Lower bounds from smaller clusters, for charges (−1, −2, −2, +2, +3) of masses (10, 5, 5, 2, 1)

Five point charges move in continuous three-dimensional space, with H = Σ pᵢ²/2mᵢ + Σᵢ<ⱼ qᵢqⱼ/rᵢⱼ and ħ = 1. Particles 1 to 5 have charges −1, −2, −2, +2, +3 and masses 10, 5, 5, 2, 1. E is the bottom of the spectrum, at zero total momentum, with identical particles symmetric in space. Labels such as 14 name groups of particles. Bound E by splitting H.

Bounds are rounded outwards (lower ones down, upper ones up). Gaps, and percentages of them, come from the printed numbers.

If H is split into pieces, E is at least the sum of their ground energies. An attraction −g/r with kinetic energy νk²/2, where the momentum k is conjugate to the separation, has the ground energy −g²/(2ν). An isolated pair has ν = 1/mᵢ + 1/mⱼ:
attracting pairs | g | ν | energy alone
14 | 2 | 0.6 | −10/3
15 | 3 | 1.1 | −45/11
24, 34 | 4 | 0.7 | −80/7
25, 35 | 6 | 1.2 | −15

Drop the repulsions (12, 13, 23, 45) and divide each particle's kinetic energy equally among its attractions. Rounded down, the pairs get ν₁₄ = 0.2166; ν₁₅ = 0.3833; ν₂₄ = ν₃₄ = 4/15; ν₂₅ = ν₃₅ = 13/30, so E ≥ −½[4/0.2166 + 9/0.3833 + 2 × 16/(4/15) + 2 × 36/(13/30)] ≥ −164.051. Better, particle 1 gives 0.55 to 14 and 0.45 to 15; 2 gives 0.61 to 24 and 0.39 to 25; 3 gives 0.61 to 34 and 0.39 to 35; 4 gives 0.21 to 14, 0.4 to 24 and 0.39 to 34; 5 gives 0.2 to 15, 0.4 to 25 and 0.4 to 35. Then ν₁₄ = 0.16; ν₁₅ = 0.245; ν₂₄ = 0.322; ν₂₅ = ν₃₅ = 0.478; ν₃₄ = 0.317, and E ≥ −½[4/0.16 + 9/0.245 + 16/0.322 + 2 × 36/0.478 + 16/0.317] ≥ −156.263.

At zero total momentum p₁ can be eliminated, and any combination Σcₙpₙ with cⱼ − cᵢ = 1 (and c₁ = 0) is conjugate to the separation of i and j. A semidefinite program picks
k₁₄ = 0.5p₂ + 0.5p₃ + p₄ + 0.42p₅, ν₁₄ = 0.24
k₁₅ = 0.43p₂ + 0.43p₃ + 0.35p₄ + p₅, ν₁₅ = 0.395
k₂₄ = −0.42p₂ + 0.04p₃ + 0.58p₄ − 0.12p₅, ν₂₄ = 0.444
k₂₅ = −0.34p₂ + 0.04p₃ − 0.08p₄ + 0.66p₅, ν₂₅ = 0.731
k₃₄ = 0.04p₂ − 0.42p₃ + 0.58p₄ − 0.12p₅, ν₃₄ = 0.444
k₃₅ = 0.04p₂ − 0.34p₃ − 0.08p₄ + 0.66p₅, ν₃₅ = 0.731
To three decimals, Σνk² is 0.298p₂² + 0.298p₃² + 0.596p₄² + 1.087p₅² + 0.196p₂·p₃ + 0.198p₂·p₄ + 0.192p₂·p₅ + 0.198p₃·p₄ + 0.192p₃·p₅ + 0.2p₄·p₅, and twice the kinetic energy is 0.3p₂² + 0.3p₃² + 0.6p₄² + 1.1p₅² + 0.2p₂·p₃ + 0.2p₂·p₄ + 0.2p₂·p₅ + 0.2p₃·p₄ + 0.2p₃·p₅ + 0.2p₄·p₅. Unrounded, the latter minus the former is positive semidefinite. So E ≥ −½[4/0.24 + 9/0.395 + 2 × 16/0.444 + 2 × 36/0.731] ≥ −105.010.

A triple can also keep part of a repulsion. Each takes a positive part of the kinetic form, which fixes its three ν (rounded here, with their shares of the isolated values; the rest of each is spent in triples that lack that pair). Its energy is at least inf (hφ)/φ for its Hamiltonian h and any φ > 0 (Barta). Here log φ is a polynomial of 255 terms in compactified distances, and Bernstein expansions verify the infimum. With optimized shares:
145: potential −0.6/r₁₄ − 0.63/r₁₅ + 0.72/r₄₅, with ν₁₄ = 0.1066 (18%), ν₁₅ = 0.1162 (11%), ν₄₅ = 0.0067 (0.45%). Its pair 15 alone would have −1.708, and the triple is above −1.7191.
245 (and likewise 345): potential −2.28/r₂₄ − 2.4/r₂₅ + 2.64/r₄₅, with ν₂₄ = 0.3216 (46%), ν₂₅ = 0.3535 (29%), ν₄₅ = 0.0812 (5.4%). Its pair 25 alone would have −8.147, and the triple is above −8.2215.
124 (and likewise 134): potential −0.7/r₁₄ − 0.6/r₂₄ + 0.78/r₁₂, with ν₁₄ = 0.12789 (21%), ν₂₄ = 0.09495 (14%), ν₁₂ = 0.00453 (1.5%). Its pair 14 alone would have −1.916, and the triple is above −1.9290.
234: potential −1.12/r₂₄ − 1.12/r₃₄ + 1.32/r₂₃, with ν₂₄ = 0.1801 (26%), ν₃₄ = 0.1801 (26%), ν₂₃ = 0.0034 (0.85%). Its pair 24 alone would have −3.483, and the triple is above −3.5591.
125 (and likewise 135): potential −1.185/r₁₅ − 0.96/r₂₅ + 1.22/r₁₂, with ν₁₅ = 0.2423 (22%), ν₂₅ = 0.1753 (15%), ν₁₂ = 0.0083 (2.8%). Its pair 15 alone would have −2.898, and the triple is above −2.9171.
235: potential −2.64/r₂₅ − 2.64/r₃₅ + 2.68/r₂₃, with ν₂₅ = 0.5015 (42%), ν₃₅ = 0.5015 (42%), ν₂₃ = 0.0094 (2.4%). Its pair 25 alone would have −6.949, and the triple is above −8.0203.
So E ≥ −1.7191 − 2 × 8.2215 − 2 × 1.9290 − 3.5591 − 2 × 2.9171 − 8.0203 ≥ −39.434.

From above, 300 correlated Gaussians give E ≤ −29.782, in ball arithmetic. Relative to that energy:
pieces | E ≥ | gap | seconds
pairs, equal shares | −164.051 | 451% | –
pairs, tuned shares | −156.263 | 425% | –
pairs, mixed momenta | −105.010 | 253% | 0.04
triples | −39.434 | 32% | 100
Thus −39.434 ≤ E ≤ −29.782, from the row for triples. Triples close 87% of the gap that pairs leave.

The rest is uncertified. The triples' own trial energies add up to −39.165, so up to about 2.8% of their gap comes from bounding them, and the rest from the splitting. With the repulsions dropped, the best triples would give about −100. In the Gaussian state the repulsion is 9.40 (12, 13), 11.7 (23) and 15.4 (45), or 49% of the pairs' gap of 75.228. Each triple's mean in that state exceeds its bound. The last column is the loss, relative to |E|, of the best splitting without that triple and its copies.
triple | mean | excess, over all copies | loss without it
145 | −0.6864 | 1.0327 | 1.3%
245 (×2) | −6.6593 | 3.1244 | 47%
124 (×2) | −1.2448 | 1.3684 | 9.6%
234 | −2.7787 | 0.7804 | 8.5%
125 (×2) | −1.8946 | 2.0450 | 20%
235 | −6.7206 | 1.2997 | 30%

The relaxations' optimal ⟨1/r⟩, beside the Gaussian state's:
pairs | coupling | pairs' optimum | triples' optimum | Gaussians
12, 13 | +2 | dropped | 2.0 | 2.35
14 | −2 | 8.33 | 3.7 | 2.65
15 | −3 | 7.59 | 3.5 | 2.60
23 | +4 | dropped | 2.4 | 2.93
24, 34 | −4 | 9.01 | 4.5 | 4.20
25, 35 | −6 | 8.21 | 4.2 | 4.11
45 | +6 | dropped | 1.6 | 2.56